Two strictly correlated electrons in a dot of 9 squares

In the continuous plane, the density ρ is constant on unit squares, listed with their lowest corners: A (1,0) 0.4, B (0,1) 0.2, C (1,1) 0.2, D (2,1) 0.2, E (1,2) 0.2, F (2,2) 0.4, G (0,3) 0.1, H (1,3) 0.1, J (2,3) 0.2. Pairs at distance d repel with w = 1/d. V is the least mean repulsion of any plan, a joint distribution of the 2 positions with density ρ.

Bounds on V are rounded outwards (lower ones down, upper ones up). Gaps come from the printed numbers.

With ∫rρ = (3.5, 4) and ∫r²ρ ≈ 17.53, the mean d² of a pair is at most about 2(17.53 − 28.25/2) = 6.81, which would need a fixed centre of mass. As w is falling and convex in d², V ≥ 0.383.

A plan on cell centres becomes a continuous one, with the same distances, when all particles slide together across their cells. This one gives V ≤ 0.449:
probability | cells | d² | repulsion, rounded
0.2 | AE | 4 | 0.500
0.2 | AF | 5 | 0.447
0.2 | BF | 5 | 0.447
0.2 | CJ | 5 | 0.447
0.1 | DG | 8 | 0.354
0.1 | DH | 5 | 0.447

For a lower bound, take any plan and round each coordinate up or down at random, independently and without bias, to a mesh of spacing h. That adds a variance of h²/6 on average, so if w″ ≤ κ the repulsion rises by at most κh²/6 for each pair and axis, or κh²/3 in all. Lowering 1/d to (3c² − d²)/(2c³) for d < c makes κ = 2/c³. Whatever the plan, each cell's weight goes equally to its corners, giving node occupations m. So for any potential u on the nodes, the rounded plan costs at least the mesh bound, Σmu + min(repulsion − Σu), minimized over all their configurations. For h = 1 and c = 2.5, with an optimal u rounded:
y = 0, x = 1, 2: m = 0.1, 0.1; u = 0.021, 0.038
y = 1, x = 0, 1, 2, 3: m = 0.05, 0.2, 0.2, 0.05; u = 0.059, 0.138, 0.17, 0.084
y = 2, x = 0, 1, 2, 3: m = 0.05, 0.15, 0.25, 0.15; u = 0.076, 0.214, 0.246, 0.15
y = 3, x = 0, 1, 2, 3: m = 0.025, 0.1, 0.225, 0.15; u = 0.059, 0.163, 0.188, 0.108
y = 4, x = 0, 1, 2, 3: m = 0.025, 0.05, 0.075, 0.05; u = 0, 0.039, 0.056, 0.032
Rounded down, Σmu is 0.2785 and the minimum is 0.1065, with particles at (0, 1) and (2, 3).

Finer meshes, with upper bounds from sliding plans across cells of side h (the best of which stands for V in gap/V), give
h | nodes | c | mesh bound | κh²/3, rounded up | V ≥ | V ≤ | gap/V | time
1 | 18 | 2.5 | 0.385 | 0.043 | 0.342 | 0.449 | 25% | 0.02 s
1/2 | 53 | 2.3 | 0.406 | 0.014 | 0.392 | 0.430 | 9.0% | 0.02 s
1/3 | 106 | 2.3 | 0.4101 | 0.0061 | 0.4040 | 0.4242 | 4.8% | 0.04 s
1/4 | 177 | 2.2 | 0.4140 | 0.0040 | 0.4100 | 0.4226 | 3.0% | 0.08 s
1/6 | 373 | 2.1 | 0.4169 | 0.0020 | 0.4149 | 0.4211 | 1.5% | 0.3 s
1/8 | 641 | 2.1 | 0.4172 | 0.0012 | 0.4160 | 0.4206 | 1.1% | 0.6 s

Averages over the finest plan (uncertified):
one electron in | its partner's position | distance
A, around (1.5, 0.5) | (2.0, 2.8) | 2.4
B, around (0.5, 1.5) | (2.7, 2.3) | 2.3
C, around (1.5, 1.5) | (2.4, 3.5) | 2.4
D, around (2.5, 1.5) | (0.9, 3.0) | 2.4
E, around (1.5, 2.5) | (2.1, 0.8) | 2.2
F, around (2.5, 2.5) | (0.9, 1.1) | 2.4
G, around (0.5, 3.5) | (2.3, 1.7) | 2.5
H, around (1.5, 3.5) | (2.0, 1.1) | 2.5
J, around (2.5, 3.5) | (1.5, 1.3) | 2.5